Gap at charge neutrality of a Dirac cone in an oblique superlattice with plane group p1

In the infinite plane, H = σ·p + U + mσz with p = −i∇ and

U = −0.2 C₁
m = 0.1 − 0.2 C₂ + 0.3 C₃
C₁ = cos x
C₂ = cos y
C₃ = sin(x − y)

The coordinates are the phases of the reciprocal basis vectors b₁ and b₂, the second anticlockwise of the first, and energies are in units of ħ|b₁| times the cone's velocity. Reciprocal vectors G = (h, j) have integer entries, and |G|² = h² + 0.5hj + 1.5j². Number the bands in order as …, −1, 1, …, continuing from the bare cones. Bound Δ = min E₁(k) − max E₋₁(k). Γ is the point k = 0.

Bounds, including those on ‖W‖ and |k| below, are rounded outwards (lower ones down, upper ones up). Percentages and bounds on Δ come from the printed numbers.

Subdivision bounds the two entries of W = U + mσz: −0.51 ≤ 0.1 − 0.2 C₁ − 0.2 C₂ + 0.3 C₃ ≤ 0.71 and −0.71 ≤ −0.1 − 0.2 C₁ + 0.2 C₂ − 0.3 C₃ ≤ 0.51. So ‖W‖ ≤ 0.71.

H has no lowest level, so a truncated matrix A gives no bound by itself. In the window |E| < 0.63, and for |k| ≤ 0.723, an omitted wave keeps a margin d = |G| − 0.723 − 0.71 − 0.63. If every d is positive, the omitted block of H − E has an inverse between ±1/d, even while W is being switched on. So by the Schur complement, with N states kept, bands −1 and 1 lie between levels N/2 and N/2 + 1 of A − R and the same levels of A + R, where R = Σ W|p⟩⟨p|W/d over the omitted states. A bound counts only if it falls inside the window. Where a coarse search puts the edges:

states | least d | E₋₁ at (0, 0), in A | certified | E₁ at (0, 0), in A | certified
18 | (√4 − 0.723) − 1.34 ≈ −0.06 | −0.0895 | no bound | 0.0895 | no bound
46 | (√9 − 0.723) − 1.34 ≈ 0.94 | −0.08963 | [−0.08964, −0.08961] | 0.08963 | [0.08961, 0.08964]

In A, E₋₁ is too high with 18 states, and E₁ is too low with 18 states. The zone is a polygon with corners (14/23, −10/23), (9/23, 10/23), (9/23, −13/23), (−9/23, 13/23), (−9/23, −10/23) and (−14/23, 10/23).

k | bare cones | E₋₁ | E₁
(0, 0) | 0, 0 | [−0.090, −0.089] | [0.089, 0.090]
(1/2, 0) | −0.50, 0.50 | [−0.483, −0.482] | [0.482, 0.483]
(0, 1/2) | −0.61, 0.61 | [−0.490, −0.488] | [0.488, 0.490]
(1/2, −1/2) | −0.71, 0.71 | [−0.536, −0.535] | [0.535, 0.536]
(14/23, −10/23) | −0.72, 0.72 | [−0.543, −0.541] | [0.541, 0.543]
(9/23, 10/23) | −0.72, 0.72 | [−0.544, −0.542] | [0.542, 0.544]

A is affine in k. On a triangle, the top Ritz value of A + R in the centre's states up to band −1 is convex, and so greatest at a corner. Six triangles give E₋₁ ≤ −0.011:

corners | top Ritz value there
(0, 0), (−9/23, −10/23), (−14/23, 10/23) | −0.022, −0.372, −0.370
(0, 0), (−9/23, 13/23), (−14/23, 10/23) | −0.011, −0.518, −0.520
(14/23, −10/23), (−9/23, −10/23), (0, 0) | −0.388, −0.390, −0.018
(14/23, −10/23), (−9/23, 13/23), (0, 0) | −0.145, −0.095, −0.060
(14/23, −10/23), (9/23, −13/23), (−9/23, −10/23) | −0.429, −0.528, −0.310
(14/23, −10/23), (9/23, 10/23), (−9/23, 13/23) | −0.048, −0.476, −0.182

For E₁, add to A − R a large multiple of the projector on the centre's states up to band −1. By its rank, the least eigenvalue is still at most the level that bounds E₁. That is concave, and so least at a corner. Six triangles give E₁ ≥ 0.010:

corners | least eigenvalue there
(0, 0), (−9/23, −10/23), (−14/23, 10/23) | 0.022, 0.369, 0.367
(0, 0), (−9/23, 13/23), (−14/23, 10/23) | 0.010, 0.518, 0.520
(14/23, −10/23), (−9/23, −10/23), (0, 0) | 0.385, 0.387, 0.018
(14/23, −10/23), (−9/23, 13/23), (0, 0) | 0.138, 0.088, 0.060
(14/23, −10/23), (9/23, −13/23), (−9/23, −10/23) | 0.427, 0.527, 0.306
(14/23, −10/23), (9/23, 10/23), (−9/23, 13/23) | 0.041, 0.475, 0.177

Conversely, E₋₁ ≥ −0.089639 at Γ and E₁ ≤ 0.089639 there too, so Δ ≤ 0.179278. The slack is the distance to that, as a share of its size. Now bisect the worst cell repeatedly, each half keeping its parent's bound if that is better.

triangles | max E₋₁ ≤ | min E₁ ≥ | Δ ≥ | slack | time
6 + 6 | −0.011 | 0.010 | 0.021 | 88% | 46 ms
24 + 24 | −0.048 | 0.041 | 0.089 | 50% | 0.3 s
100 + 100 | −0.0889 | 0.0889 | 0.1778 | 0.82% | 1.2 s
400 + 400 | −0.089616 | 0.089616 | 0.179232 | 0.026% | 4.6 s

So 0.179232 ≤ Δ ≤ 0.179278. Discarding the cells whose bounds rule them out puts the maximum within 0.0057 of Γ and the minimum within 0.0057 of Γ, up to symmetry.